Two-dimensional He₂³⁺ at a bond length of 0.3 in a trap: bounding the mean distance from a nucleus from both sides by a moment bootstrap

An electron moves in the xz plane around two fixed nuclei on the z axis: A, of charge 2, at z = −0.15, and B, of charge 2, at z = 0.15. Its distances are a from A, b from B and r from the origin. A harmonic trap of frequency 5 is centred on the origin. E is the ground-state energy. In atomic units, without the constant Coulomb energy between A and B,
  H = −∇²/2 + V, with V = −2/a − 2/b + 25r²/2.
Take it as known from a trial state that E ≤ −17.1049. The trial state's other means are not bounds, however. The task is to bound the mean distance from a nucleus in the exact state, without a basis set.

Use the elliptic coordinates λ = 10(a + b)/3 and μ = 10(a − b)/3, and let p = λ² − μ², so that λ ≥ 1, −1 ≤ μ ≤ 1 and V = 9(−1 + λ² + μ²)/32 − 80λ/(3p). The lowest state is unique and has no nodes, so it is a function of λ and μ that is even in μ. With Δ = ∇²,
  |∇λ|² = 400(λ² − 1)/(9p), |∇μ|² = 400(1 − μ²)/(9p), ∇λ·∇μ = 0, Δλ = 400λ/(9p), Δμ = −400μ/(9p).
The quantity to bound is the mean of O = 3λ/20. In the trial state, which comes from a large variational calculation, this mean is about 0.2473 (computed).

Let ψ be the lowest state, ⟨X⟩ the mean of X with weight |ψ|², and g = ∇ ln ψ. For any function f, ⟨f(H − E)⟩ = 0, which after integrating by parts reads
  ⟨f|g|²/2 + f(V − E) − Δf/4⟩ = 0.
For any vector field Y, integrating by parts gives
  ⟨Y·g + div Y/2⟩ = 0,
where div(h∇v) = ∇h·∇v + hΔv. Here Y and ∇f must stay bounded near the charges, have no jumps, and grow at most like a power, so that no boundary term is left. The bootstrap keeps a few of these identities, forgets that they come from a wave function, and allows any probability distribution of the configuration and of g that satisfies them. The bound is the most extreme mean of any allowed distribution. An identity that this distribution already satisfies can't improve it alone. One that it violates may not either, if other distributions tie with it. To prove a bound, add the identities with multipliers, so that f and Y become sums. Completing the square in g gives
  ⟨f(V − E) − Δf/4 + div Y/2 − |Y|²/(2f)⟩ ≤ 0, provided that f ≥ 0.
As f ≥ 0, this stays true with E raised to −17.1049. Call the function in these brackets U. Then if O + U ≥ C everywhere, ⟨O⟩ ≥ C, and if O − U ≤ C everywhere, ⟨O⟩ ≤ C. “Proved” means that this was verified rigorously for all configurations by Bernstein subdivision. Proved bounds are rounded outwards. Limits are for ε → 0⁺, and a vanishing probability can still add to a mean that is large there. The distributions are rounded, so they meet even the kept identities only to within about 3% of their terms.

Each round scans a list of 26 simple identities for single additions, taking each f with its matching Y. It also looks for groups, by adding all the identities up to some degree and, if they gain, dropping the least useful in turn. It sets aside additions that gain too little, are numerically doubtful, or would bring more than 6 new identities or 14 in all. Of the rest it keeps the one with the largest estimate of ln(old gap/new gap)/(n + 1), even if another has a better bound. Here n is the number of identities added, and the gap is to the trial state's mean of O. Any other additions shown are picked afterwards, and only if their bounds are worse and don't nearly tie. The tests on the distributions also come afterwards, and play no part in the choice.

First the lower bound. Start with (1) and (2):
  (1) f = 1: ⟨|g|²⟩/2 + 9⟨−1 + λ² + μ²⟩/32 − 80⟨λ/p⟩/3 − E = 0.
  (2) Y = ∇λ: ⟨∇λ·g⟩ + 200⟨λ/p⟩/9 = 0.
With f = 0.0005 and Y = 0.001∇λ, ⟨O⟩ ≥ 0.167 is proved.

Round 1. Some of the candidate identities:
  (3) f = λ: ⟨λ|g|²⟩/2 − 100⟨λ/p⟩/9 − 80⟨λ²/p⟩/3 + 9⟨λ(−1 + λ² + μ²)⟩/32 − E⟨λ⟩ = 0.
  (4) Y = λ∇λ: ⟨λ∇λ·g⟩ + 400⟨λ²/p⟩/9 − 200⟨1/p⟩/9 = 0.
  (5) Y = μ²∇λ: ⟨μ²∇λ·g⟩ + 200⟨λμ²/p⟩/9 = 0.
  (6) Y = μ∇μ: ⟨μ∇μ·g⟩ + 200⟨1/p⟩/9 − 400⟨μ²/p⟩/9 = 0.
Adding identities to those kept so far would give (computed):
  (3) and (4): ⟨O⟩ ≥ 0.184
  (4): ⟨O⟩ ≥ 0.169
  (5): ⟨O⟩ ≥ 0.170
  (6): ⟨O⟩ ≥ 0.186
  (4) and (6): ⟨O⟩ ≥ 0.218
Keep (4) and (6). With f = 0.0463 and Y = (0.036 + 0.005λ)∇λ − 0.017μ∇μ, ⟨O⟩ ≥ 0.217 is proved.
The allowed distribution with the smallest ⟨O⟩ is about this one (computed), which no wave function has:
  probability 0.983 at λ = 1.29, μ = 0.77 (0.078 from B), with g = −0.917∇λ + 0.283∇μ
  probability 0.017 at λ = 11, μ = 1 (on the axis, 1.5 from B), with g = −1.97∇λ + 0.37∇μ

Round 2. Some of the candidate identities, tested on this distribution with E = −17.1049:
  (3) as above.
    Here the left side is 31.7 − 13.2 − 41.2 + 6.8 + 24.9 ≈ 9.0.
  (7) f = μ⁴: ⟨μ⁴|g|²⟩/2 − 400⟨μ²(1 − μ²)/p⟩/3 + 400⟨μ⁴/p⟩/9 − 80⟨λμ⁴/p⟩/3 + 9⟨μ⁴(−1 + λ² + μ²)⟩/32 − E⟨μ⁴⟩ = 0.
    Here the left side is 5.7 − 29.5 + 14.3 − 11.1 + 0.7 + 6.2 ≈ −13.7.
  (8) Y = μ⁴∇λ: ⟨μ⁴∇λ·g⟩ + 200⟨λμ⁴/p⟩/9 = 0.
    Here the left side is −10.2 + 9.3 ≈ −0.9.
  (5) as above.
    Here the left side is −16.2 + 15.6 ≈ −0.6.
  (9) f = μ²: ⟨μ²|g|²⟩/2 − 200⟨(1 − μ²)/p⟩/9 + 200⟨μ²/p⟩/9 − 80⟨λμ²/p⟩/3 + 9⟨μ²(−1 + λ² + μ²)⟩/32 − E⟨μ²⟩ = 0.
    Here the left side is 8.6 − 8.3 + 12.1 − 18.8 + 0.8 + 10.3 ≈ 4.7.
Adding identities to those kept so far would give (computed):
  (3): ⟨O⟩ ≥ 0.2215
  (7) and (8): ⟨O⟩ ≥ 0.2337
  (5): no gain (meaning under about 1% of what is left to gain)
  (5) and (9): ⟨O⟩ ≥ 0.2289
Keep (7) and (8). Leaving one of them out would give, for example (computed):
  (8) alone: no gain
  (7) alone: ⟨O⟩ ≥ 0.2225
With f = 0.10474 − 0.002μ⁴ and Y = (0.0813 + 0.0086λ − 0.003μ⁴)∇λ − 0.041μ∇μ, ⟨O⟩ ≥ 0.2334 is proved.
The allowed distribution with the smallest ⟨O⟩ is about this one (computed), which no wave function has:
  probability 0.58 at λ = 1.31, μ = 0.88 (0.065 from B), with g = −0.877∇λ + 0.348∇μ
  probability 0.3 at λ = 1.1, μ = 0 (in the midplane), with g = −0.867∇λ
  probability 0.12 at λ = 3.99, μ = 0.56 (0.51 from B), with g = −1.1∇λ + 0.22∇μ

Round 3. Some of the candidate identities, tested on this distribution with E = −17.1049:
  (5) as above.
    Here the left side is −15.1 + 14.1 ≈ −1.0.
  (10) Y = λμ∇μ: ⟨λμ∇μ·g⟩ + 200⟨λ/p⟩/9 − 400⟨λμ²/p⟩/9 = 0.
    Here the left side is 2.6 + 24.7 − 28.2 ≈ −0.9.
  (11) f = λ²: ⟨λ²|g|²⟩/2 − 200⟨(λ² − 1)/p⟩/9 − 200⟨λ²/p⟩/9 − 80⟨λ³/p⟩/3 + 9⟨λ²(−1 + λ² + μ²)⟩/32 − E⟨λ²⟩ = 0.
    Here the left side is 63.8 − 13.5 − 32.9 − 58.7 + 8.6 + 55.9 ≈ 23.2.
  (3) as above.
    Here the left side is 23.7 − 12.3 − 39.4 + 2.4 + 26.8 ≈ 1.2.
Adding identities to those kept so far would give (computed):
  (5): ⟨O⟩ ≥ 0.2342
  (10): ⟨O⟩ ≥ 0.2355
  (3) and (11): ⟨O⟩ ≥ 0.2419
Keep (3) and (11). Leaving one of them out would give, for example (computed):
  (11) alone: ⟨O⟩ ≥ 0.2356
  (3) alone: no gain
With f = 0.06972 − 0.012λ + 0.001λ² − 0.001μ⁴ and Y = (0.0466 − 0.0007λ − 0.0009μ⁴)∇λ − 0.0213μ∇μ, ⟨O⟩ ≥ 0.2416 is proved.
The allowed distribution with the smallest ⟨O⟩ is about this one (computed), which no wave function has:
  probability 0.36 at λ = 1.23, μ = 0 (in the midplane), with g = −0.81∇λ
  probability 0.36 at λ = 1.18, μ = 0.88 (0.045 from B), with g = −0.803∇λ + 0.333∇μ
  probability 0.28 at λ = 2.65, μ = 0.82 (0.27 from B), with g = −0.997∇λ + 0.393∇μ

Round 4. Some of the candidate identities, tested on this distribution with E = −17.1049:
  (12) Y = λ²∇λ: ⟨λ²∇λ·g⟩ + 200⟨λ³/p⟩/3 − 400⟨λ/p⟩/9 = 0.
    Here the left side is −101 + 148 − 49 ≈ −2.
  (13) f = λ³: ⟨λ³|g|²⟩/2 + 200⟨λ/p⟩/3 − 100⟨λ³/p⟩ − 80⟨λ⁴/p⟩/3 − 9⟨λ³⟩/32 + 9⟨λ⁵⟩/32 + 9⟨λ³μ²⟩/32 − E⟨λ³⟩ = 0.
    Here the left side is 119 + 73 − 222 − 103 − 2 + 11 + 1 + 111 ≈ −12.
  (14) Y = λ³∇λ: ⟨λ³∇λ·g⟩ + 800⟨λ⁴/p⟩/9 − 200⟨λ²/p⟩/3 = 0.
    Here the left side is −241 + 342 − 99 ≈ 2.
  (5) as above.
    Here the left side is −14.2 + 13.6 ≈ −0.6.
  (9) as above.
    Here the left side is 6.8 − 8.5 + 10.7 − 16.3 + 0.4 + 8.0 ≈ 1.1.
Adding identities to those kept so far would give (computed):
  (12), (13) and (14): ⟨O⟩ ≥ 0.2448
  (5): ⟨O⟩ ≥ 0.2422
  (5) and (9): ⟨O⟩ ≥ 0.2424
Keep (12), (13) and (14). Leaving one of them out would give, for example (computed):
  (12) and (14) alone: ⟨O⟩ ≥ 0.2434
  (12) and (13) alone: ⟨O⟩ ≥ 0.2429
With f = 0.07752 − 0.0033λ − 0.0032λ² + 0.00035λ³ − 0.0013μ⁴ and Y = (0.05606 + 0.0038λ − 0.0032λ² + 0.0003λ³ − 0.0008μ⁴)∇λ − 0.0263μ∇μ, ⟨O⟩ ≥ 0.2447 is proved.

Now the upper bound. Start with (1) and (2).
With f = 0.033 and Y = 0.04∇λ, ⟨O⟩ ≤ 1.12 is proved.
The allowed distribution with the largest ⟨O⟩ is about this one (computed), which no wave function has:
  probability 1 at λ = 7.3, μ = 1 (on the axis, 0.95 from B), with g = −1.21∇λ
  probability 4.5ε at λ = 1 + ε, μ = 1 (at B), with g = −1.21∇λ

Round 1. Some of the candidate identities, tested on this distribution with E = −17.1049:
  (6) as above.
    Here the left side is 0 + 50 − 101 ≈ −51.
  (3) as above.
    Here the left side is 238 − 27 − 87 + 109 + 125 ≈ 358.
  (4) as above.
    Here the left side is −393 + 145 − 50 ≈ −298.
Adding identities to those kept so far would give (computed):
  (6): ⟨O⟩ ≤ 0.28
  (3) and (4): ⟨O⟩ ≤ 0.38
Keep (6). With f = 0.07 and Y = 0.057∇λ − 0.028μ∇μ, ⟨O⟩ ≤ 0.285 is proved.
The allowed distribution with the largest ⟨O⟩ is about this one (computed), which no wave function has:
  probability 0.51 at λ = 1.14, μ = 0.79 (0.053 from B), with g = −0.814∇λ + 0.316∇μ
  probability 0.49 at λ = 2.66, μ = 0.38 (0.34 from B), with g = −0.814∇λ + 0.15∇μ

Round 2. Some of the candidate identities, tested on this distribution with E = −17.1049:
  (9) as above.
    Here the left side is 3.4 − 7.7 + 10.7 − 15.0 + 0.2 + 6.7 ≈ −1.7.
  (5) as above.
    Here the left side is −7.4 + 12.5 ≈ 5.1.
  (3) as above.
    Here the left side is 21.4 − 11.7 − 39.5 + 2.4 + 32.2 ≈ 4.8.
  (4) as above.
    Here the left side is −50.7 + 65.8 − 18.3 ≈ −3.2.
Adding identities to those kept so far would give (computed):
  (5) and (9): ⟨O⟩ ≤ 0.258
  (3) and (4): ⟨O⟩ ≤ 0.265
  (4): ⟨O⟩ ≤ 0.281
Keep (5) and (9). Leaving one of them out would give, for example (computed):
  (9) alone: ⟨O⟩ ≤ 0.282
  (5) alone: ⟨O⟩ ≤ 0.279
With f = 0.0622 + 0.0066μ² and Y = (0.04877 + 0.0072μ²)∇λ − 0.02μ∇μ, ⟨O⟩ ≤ 0.2588 is proved.
The allowed distribution with the largest ⟨O⟩ is about this one (computed), which no wave function has:
  probability 0.659 at λ = 1.27, μ = 0.55 (0.11 from B), with g = −0.794∇λ + 0.17∇μ
  probability 0.19 at λ = 2.8, μ = 1 (on the axis, 0.27 from B), with g = −0.814∇λ + 0.291∇μ
  probability 0.11 at λ = 3, μ = 0.3 (0.41 from B), with g = −0.787∇λ + 0.096∇μ
  probability 0.041 at λ = 1.08, μ = 1 (on the axis, 0.012 from B), with g = −0.814∇λ + 0.291∇μ

Round 3. Some of the candidate identities, tested on this distribution with E = −17.1049:
  (11) as above.
    Here the left side is 42.2 − 14.2 − 31.7 − 60.9 + 5.8 + 61.4 ≈ 2.6.
  (3) as above.
    Here the left side is 18.3 − 11.3 − 38.1 + 2.2 + 29.8 ≈ 0.9.
  (4) as above.
    Here the left side is −45.0 + 63.4 − 17.5 ≈ 0.9.
  (12) as above.
    Here the left side is −104 + 152 − 45 ≈ 3.
  (10) as above.
    Here the left side is 1.9 + 22.7 − 24.0 ≈ 0.6.
Adding identities to those kept so far would give (computed):
  (3) and (4): ⟨O⟩ ≤ 0.2547
  (11) and (12): ⟨O⟩ ≤ 0.2520
  (4): ⟨O⟩ ≤ 0.2573
  (10): ⟨O⟩ ≤ 0.2584
Keep (11) and (12). Leaving one of them out would give, for example (computed):
  (11) alone: no gain
With f = 0.031827 + 0.0026λ² + 0.00413μ² and Y = (0.02654 + 0.0027λ² + 0.0035μ²)∇λ − 0.012μ∇μ, ⟨O⟩ ≤ 0.2521 is proved.
The allowed distribution with the largest ⟨O⟩ is about this one (computed), which no wave function has:
  probability 0.638 at λ = 1.23, μ = 0.55 (0.10 from B), with g = −0.856∇λ + 0.18∇μ
  probability 0.22 at λ = 2.62, μ = 1 (on the axis, 0.24 from B), with g = −0.903∇λ + 0.22∇μ
  probability 0.12 at λ = 2.56, μ = 0 (in the midplane), with g = −0.905∇λ
  probability 0.022 at λ = 1.04, μ = 1 (on the axis, 0.0060 from B), with g = −0.85∇λ + 0.31∇μ

Round 4. Some of the candidate identities, tested on this distribution with E = −17.1049:
  (3) as above.
    Here the left side is 21.3 − 11.9 − 39.1 + 1.8 + 28.9 ≈ 1.0.
  (4) as above.
    Here the left side is −47.1 + 65.2 − 18.9 ≈ −0.8.
  (14) as above.
    Here the left side is −247 + 362 − 98 ≈ 17.
Adding identities to those kept so far would give (computed):
  (3) and (4): ⟨O⟩ ≤ 0.2507
  (14): ⟨O⟩ ≤ 0.2498
  (4): ⟨O⟩ ≤ 0.2516
Keep (14). With f = 0.01223 + 0.00267λ² + 0.00215μ² and Y = (0.01079 + 0.002λ² + 0.002μ² + 0.00019λ³)∇λ − 0.006μ∇μ, ⟨O⟩ ≤ 0.2499 is proved.

Together, 0.2447 ≤ ⟨O⟩ ≤ 0.2499.